A four-state model of the dipole moment μ_z of SnSe, bounded by hand

SnSe has a bond of 2.35 Å, with z pointing from Sn to Se. Take the Coulomb Hamiltonian Ĥ of 8 electrons (48 more are frozen) in 7 orbitals: 11σ² 12σ² 6π⁴ of Hartree–Fock (RHF) in def2-TZVP (whose core potential replaces a further 28 electrons, not counted in the labels), and the span of their 3 most occupied MP2 natural virtuals. A is the dipole moment μ_z, Σqz over all charges q, about the centre of nuclear charge (in D).

Keep only the RHF determinant Φ and the normalized parts 6π² → 7π² of ĤΦ, 6π → 7π of AΦ and 12σ 6π → 7π 13σ of ĤΦ. In that order, rounding defines a finite model. With rows separated by semicolons, the energy above Φ's, in 0.01 Eh, is
H = [0, 14, 0, 13; 14, 66, 11, 15; 0, 11, 36, 6; 13, 15, 6, 80],
and A = −4.039 + 0.1B, with
B = [0, 0, 82, 0; 0, 95, 98, 0; 82, 98, 48, 74; 0, 0, 74, 31].
Enclose ⟨B⟩ in the lowest eigenvector ψ of H, whose eigenvalue is E₀. Bounds are rounded outwards.

The bounds on s² and 2sΔ, and the second proof's energy U, are rounded up before they are used. Widths and the percentage come from the printed numbers.

Without its first row and column, H has Gershgorin discs that start at 66 − 11 − 15 = 40, 36 − 11 − 6 = 19 and 80 − 15 − 6 = 59. By interlacing, its second eigenvalue is at least β = 19. The discs of B give −206 ≤ B ≤ 302. A trial vector with mean energy U and variance σ² is within an angle of ψ whose sine s obeys s² ≤ σ²/(σ² + (β − U)²). If B has mean b and variance Δ² in it, splitting ψ along and across it gives b − 2sΔ − s²(b + 206) ≤ ⟨B⟩ ≤ b + 2sΔ + s²(302 − b).

Φ itself has U = b = 0, σ² = 14² + 13² = 365 and Δ² = 82² = 6724. So s² ≤ 365/(365 + 19²) ≈ 0.503, 2sΔ ≤ 117, and ⟨B⟩ lies in [−221, 269].

First-order perturbation theory gives (1, −14/66, 0/36, −13/80), and 20 times that rounds to v = (20, −4, 0, −3). Then v·v = 425, Hv = (−95, −29, −62, −40) and Bv = (0, −380, 1026, −93), so U = −1664/425 ≈ −3.9153, σ² = 15310/425 − U² ≈ 20.694, b = 1799/425 ≈ 4.233 and Δ² = 1205725/425 − b² ≈ 2819. So s² ≤ 20.694/(20.694 + 22.915²) ≈ 0.0380, 2sΔ ≤ 20.8, and ⟨B⟩ lies in [−25, 37].

Correcting each entry but the first by its residual over H_ii − U gives (20, −4 + 44.7/69.9, 62/39.9, −3 + 51.7/83.9), and 5 times that rounds to v = (100, −17, 8, −12). Then v·v = 10497, Hv = (−394, 186, 29, 133) and Bv = (656, −831, 6030, 220), so U = −43926/10497 ≈ −4.18462, σ² = 208362/10497 − U² ≈ 2.3386, b = 125327/10497 ≈ 11.939 and Δ² = 37530197/10497 − b² ≈ 3433. So s² ≤ 2.3386/(2.3386 + 23.185²) ≈ 0.00434, 2sΔ ≤ 7.72, and ⟨B⟩ lies in [3, 21].

A second proof needs no gap. If H + λB − L is positive, its mean in ψ gives λ⟨B⟩ ≥ L − E₀ ≥ L − U, with U = −4.184 from the last v. Each L is just under the lowest eigenvalue of H + λB, found numerically, at the best of 12 round λ of each sign. For λ = 0.02 and L = −4.029 that matrix is [4.029, 14, 1.64, 13; 14, 71.929, 12.96, 15; 1.64, 12.96, 40.989, 7.48; 13, 15, 7.48, 84.649]. Eliminating from the last row up, exactly but shown rounded, leaves [2.0325, 11.6964, 0.4913; 11.6964, 69.271, 11.6345; 0.4913, 11.6345, 40.328], then [2.0265, 11.5546; 11.5546, 65.9144], and finally 2.0265 − 11.5546²/65.9144 ≈ 0.001. All pivots are positive, so ⟨B⟩ ≥ (−4.029 + 4.184)/0.02 = 7.75.

For λ = −0.02 and L = −4.463 that matrix is [4.463, 14, −1.64, 13; 14, 68.563, 9.04, 15; −1.64, 9.04, 39.503, 4.52; 13, 15, 4.52, 83.843]. Eliminating from the last row up, exactly but shown rounded, leaves [2.4473, 11.6742, −2.3408; 11.6742, 65.8794, 8.2313; −2.3408, 8.2313, 39.2593], then [2.3078, 12.165; 12.165, 64.1536], and finally 2.3078 − 12.165²/64.1536 ≈ 0.001. All pivots are positive, so ⟨B⟩ ≤ (−4.463 + 4.184)/(−0.02) = 13.95.

The second proof's interval is 2.9 times narrower than the first proof's best. Together they put ⟨B⟩ in [7.75, 13.95], and this model's ⟨A⟩ in [−3.264, −2.644] D. Diagonalization (uncertified) gives E₀ = −4.211, a second eigenvalue of 32.9 against β = 19, and ⟨B⟩ = 10.868, of whose size the width is 57%. With all ¹A₁ states of these orbitals, ⟨A⟩ would be −3.30; the bounds cover neither the truncation nor the rounding.